A massless particle in a Gaussian shell: local-energy bounds for a nonlocal operator

In the continuum in three dimensions (ħ = c = 1), H = |p| + V(r), where |p| = √(−∇²) and V = −10e^(−(r − 2)²). Bound the lowest level E for ℓ = 0, ℓ = 1 and ℓ = 3. Gaps are relative to the binding energy.

Bounds are rounded outwards (lower ones down, upper ones up). Gaps come from the printed numbers.

Dividing out r^ℓ turns each sector into the radial problem in D = 3 + 2ℓ dimensions. The kernel of |p| is negative off the diagonal, so Barta's inequality survives: E ≥ inf L, with L = V + (|p|ψ)/ψ, for any positive ψ. Take ψ = z^h Q(z), with z = a²/(a² + r²), h = (D + 1)/2 and a polynomial Q. Since z^h is the Poisson kernel, |p| acts on it by a derivative in a, and further derivatives give |p|z^(h+j) = z^h Tⱼ(z)/a, with T₀ = 2hz − 1 and Tⱼ₊₁ = Tⱼ + [Tⱼ/2 − (1 − z)(hTⱼ + zTⱼ′)]/(h + j). For each number of terms, a is chosen anew and linear programs choose Q, which is rounded to integers, and interval arithmetic proves each infimum. The tables show L at a few radii, the Ritz upper bound from the same functions, and the gap between the two bounds.

For ℓ = 0, D = 3, and the recursion starts with T₀ = −1 + 4z, T₁ = −1/4 − 2z + 6z², T₂ = −1/8 − z/2 − 3z² + 8z³ and T₃ = −5/64 − z/4 − 3z²/4 − 4z³ + 10z⁴.
- a = 3 and Q = 1 give L = V + (−1 + 4z)/3 ≥ −9.5, tightest at r ≈ 2.0. This ψ has ⟨|p|⟩ = 1/2 and ⟨V⟩ ≈ −5.1793.
- a = 1.5 and Q = 5 − 13z + 9z² give L = V + (−23 + 332z − 840z² + 576z³)/(12Q) ≥ −9.2, tightest at r ≈ 2.0.
- a = 2 and Q = 49 − 569z + 2443z² − 4717z³ + 4187z⁴ − 1392z⁵ give L ≥ −8.57, tightest at r ≈ 2.0.
- With two or four terms the search removed under 15% of the error, so no bound is listed.
terms | L(0.4) | L(1.2) | L(2.5) | L(5) | L(12) | lower | upper | gap | lower bound's time
1 | 0.20 | −4.46 | −7.33 | 0.02 | −0.25 | −9.5 | −4.679 | 61% | 8 ms
3 | 2.00 | −5.73 | −7.15 | −0.02 | −0.31 | −9.2 | −5.922 | 42% | 0.2 s
6 | 1.06 | −7.93 | −7.20 | 0.25 | 0.005 | −8.57 | −7.534 | 13% | 3.2 s
With up to eight terms Ritz reaches −7.755, which leaves a gap of 10% of the binding energy, itself about 7.87.

For ℓ = 1, D = 5, and the recursion starts with T₀ = −1 + 6z, T₁ = −1/6 − 2z + 8z², T₂ = −1/16 − 3z/8 − 3z² + 10z³ and T₃ = −1/32 − 3z/20 − 3z²/5 − 4z³ + 12z⁴.
- a = 2.5 and Q = 1 give L = V + (−2 + 12z)/5 ≥ −9, tightest at r ≈ 2.0. This ψ has ⟨|p|⟩ = 1 and ⟨V⟩ ≈ −6.24199.
- a = 1.5 and Q = 5 − 14z + 10z² give L = V + (−79 + 1302z − 3408z² + 2400z³)/(36Q) ≥ −8.7, tightest at r ≈ 2.0.
- a = 2 and Q = 101 − 1110z + 4560z² − 8624z³ + 7608z⁴ − 2533z⁵ give L ≥ −8.16, tightest at r ≈ 2.1.
- With two or four terms the search removed under 15% of the error, so no bound is listed.
terms | L(0.4) | L(1.2) | L(2.5) | L(5) | L(12) | lower | upper | gap | lower bound's time
1 | 1.17 | −3.72 | −6.99 | 0.08 | −0.30 | −9 | −5.241 | 49% | 5 ms
3 | 4.35 | −6.51 | −6.79 | 0.05 | −0.35 | −8.7 | −6.073 | 35% | 0.1 s
6 | 1.66 | −7.02 | −7.07 | 0.59 | −0.005 | −8.16 | −7.366 | 10% | 2.5 s
With up to eight terms Ritz reaches −7.531, which leaves a gap of 8.3% of the binding energy, itself about 7.61.

For ℓ = 3, D = 9, and the recursion starts with T₀ = −1 + 10z, T₁ = −1/10 − 2z + 12z², T₂ = −1/40 − z/4 − 3z² + 14z³ and T₃ = −1/112 − z/14 − 3z²/7 − 4z³ + 16z⁴.
- a = 2.5 and Q = 1 give L = V + (−2 + 20z)/5 ≥ −8, tightest at r ≈ 2.0. This ψ has ⟨|p|⟩ = 9/5 and ⟨V⟩ ≈ −6.8085.
- a = 1.5 and Q = 9 − 29z + 24z² give L = V + (−67 + 1420z − 4200z² + 3360z³)/(15Q) ≥ −7.77, tightest at r ≈ 2.0.
- a = 2.5 and Q = 1 + 502z − 3759z² + 10215z³ − 11908z⁴ + 5047z⁵ give L ≥ −7.3, tightest at r ≈ 2.1.
- With two or four terms the search removed under 15% of the error, so no bound is listed.
terms | L(0.4) | L(1.2) | L(2.5) | L(5) | L(12) | lower | upper | gap | lower bound's time
1 | 2.73 | −2.42 | −6.19 | 0.40 | −0.23 | −8 | −5.008 | 43% | 6 ms
3 | 7.01 | −5.54 | −6.08 | 0.23 | −0.36 | −7.77 | −5.912 | 27% | 0.2 s
6 | 5.86 | −3.87 | −6.59 | 0.93 | −0.36 | −7.3 | −6.780 | 7.5% | 2.6 s
With up to eight terms Ritz reaches −6.869, which leaves a gap of 6.2% of the binding energy, itself about 6.91.

These bounds don't separate ℓ = 0 from ℓ = 1.